⁷³Br in the p3/2–f5/2–p1/2 shell model with a surface delta force

⁷³Br is modelled as seven protons and ten neutrons outside an inert ⁵⁶Ni core, in the finite basis of the orbits 1p3/2, 0f5/2 and 1p1/2 at ε = 0, 0.8 and 1.1 MeV. They interact only through the surface delta force −4πA δ(Ω₁₂), with all radial integrals set to 1 and A = 0.4 MeV. Bound the ground-state energy E, the lowest of 6,457 levels.

Bounds are rounded outwards (lower ones down, upper ones up). Gaps come from the printed numbers, and each set of other percentages is rounded to sum to 100%, counting any unlisted rest.

Diagonal elements of the interaction V, in MeV:
p3/2–p3/2, J = 0…3: −0.80, −0.48, −0.16, −0.48
p3/2–f5/2, J = 1…4: −1.44, −0.57, −0.30, −0.57 (T = 0) and 0, −0.14, 0, −0.46 (T = 1)
p3/2–p1/2, J = 1, 2: −0.80, −0.48 (T = 0) and 0, −0.32 (T = 1)
f5/2–f5/2, J = 0…5: −1.20, −0.65, −0.27, −0.37, −0.11, −0.57
f5/2–p1/2, J = 2, 3: −0.32, −0.80 (T = 0) and −0.48, 0 (T = 1)
p1/2–p1/2, J = 0, 1: −0.40, −0.40
Between J = 0 pairs in p3/2, f5/2, p1/2, V ≈ [−0.80, −0.98, −0.57; −0.98, −1.20, −0.69; −0.57, −0.69, −0.40].

Average over all determinants of protons (p3/2)⁴ (f5/2)³, neutrons (p3/2)⁴ (f5/2)⁶. Pair counts times means of the unrounded V, isospin 0 then 1, are 10·(−0.480) + 18·(−0.267) for p3/2–p3/2, 18·(−0.600) + 54·(−0.200) for p3/2–f5/2 and 10.5·(−0.514) + 25.5·(−0.240) for f5/2–f5/2. With Σε = 7.2, this centroid, which E can't exceed, is about −35.52.

H is the sum over 136 pairs of V + (ε₁ + ε₂)/16, whose lowest eigenvalues, with their (J, T), are at least −2.329 (0, 1), −2.328 (1, 0), −1.320 (1, 0), −1.300 (2, 0) and −1.290 (2, 1). So E ≥ 136·(−2.329) ≥ −316.75. By Sasaki's bound one pair state holds at most (17 − 1)/2 = 8 pairs, so filling the multiplets gives E ≥ 24·(−2.329) + 24·(−2.328) + 24·(−1.320) + 40·(−1.300) + 24·(−1.290) ≥ −226.41.

Minimizing ⟨H⟩ over two-body density matrices that obey necessary conditions gives a lower bound. Coupled to good angular momentum, the matrix has 63 entries, with ⟨T²⟩ ≥ 15/4. D, Q and G require ⟨O†O⟩ ≥ 0 for O = aa, a†a† and a†a, and T1 and T2 require ⟨O†O + OO†⟩ ≥ 0 for a†a†a† and a†a†a, in blocks labelled by the rank and isospin of O. Where a row's optimum clearly violates a block not yet imposed, one is named. The last row gives up isospin averaging, to fix exactly Z = 7 valence protons.
conditions | blocks, largest size | E ≥ | gap | violated eigenvalue | time
D | 10, 5 | −316.65 | 5214% | G(1, 0): −11 | 30 ms
DQ | 20, 5 | −76.66 | 678% | G(1, 0): −1.7 | 50 ms
DG | 22, 8 | −47.94 | 135% | Q(3, 0): −0.23 | 90 ms
DQG | 32, 8 | −46.21 | 102% | T2(1/2, 1/2): −0.19 | 0.1 s
+T1 | 45, 22 | −46.18 | 102% | T2(1/2, 1/2): −0.17 | 0.2 s
+T2 | 60, 66 | −43.30 | 47% | – | 1 s
+sharp Z | 64, 130 | −42.06 | 24% | – | 20 s
From above, Hartree–Fock (0.2 s) gives −39.53 and diagonalization (6,457 states, 2 s) gives −40.81. So −42.06 ≤ E ≤ −40.81 MeV, with the lower bound from the +sharp Z row, whose own certificate isn't printed. Gaps to that upper bound are shares of 5.29 MeV, the trial state's gain below the centroid.

In the trial state, the DQG certificate's squares make up its gap of 5.40 MeV (G 81%, Q 19%). Of its 12 G blocks, these matter most. Listed, from unrounded values, are the lowest eigenvalue at the DQ optimum, the MeV lost if the block is dropped, its squares' value in the trial state, and the main transitions in its leading square.
block | eigenvalue | loss | value | transitions
(1, 0) | −1.67 | 5.1 | 0.50 | 40% f5/2→p3/2, 20% p3/2→f5/2, 17% f5/2→f5/2
(3, 0) | −1.60 | 1.2 | 0.93 | 38% p1/2→f5/2, 23% f5/2→f5/2, 20% f5/2→p1/2
(2, 0) | −1.60 | 0.93 | 0.64 | 29% f5/2→p3/2, 26% p1/2→p3/2, 15% p1/2→f5/2
(2, 1) | −0.32 | 0.79 | 1.40 | 22% p1/2→p3/2, 19% f5/2→f5/2, 17% f5/2→p1/2
(1, 1) | −0.33 | 0.19 | 0.81 | 34% f5/2→p3/2, 22% p3/2→f5/2, 22% f5/2→f5/2

The orbits' occupations (uncertified), and the number of pairs in the fullest J = 0 isotriplet, with I the total spin:
optimum | p3/2 | f5/2 | p1/2 | pairs | ⟨I²⟩
DQ | 6.02 | 8.32 | 2.66 | 22.23 | −203.2
DQG | 6.18 | 8.46 | 2.37 | 2.96 | 0.005
+T1 | 6.12 | 8.41 | 2.48 | 2.96 | 0.0
+T2 | 6.59 | 8.26 | 2.15 | 2.81 | 0.3
Hartree–Fock | 6.71 | 7.96 | 2.34 | 2.17 | 18.5
diagonalization | 6.81 | 7.86 | 2.33 | 2.53 | 0.8
The +T2 optimum is still no state, as an odd number of nucleons has ⟨I²⟩ ≥ 3/4.

Neighbouring nuclei, with the same H, have these two lower bounds and upper bound:
nucleus | DQG | +T2, proton number fixed exactly | E ≤
⁷¹Br | −41.11 | −37.50 | −35.79
⁷²Br | −43.85 | −39.90 | −37.83
⁷³Br | −46.21 | −42.06 | −40.81
⁷⁴Br | −46.90 | −43.14 | −41.98
Removing a neutron from ⁷³Br changes E by 0.91 to 4.23 MeV. E(⁷²Br) + E(⁷⁴Br) − 2E(⁷³Br) is between −1.42 and 4.31, which leaves its sign open.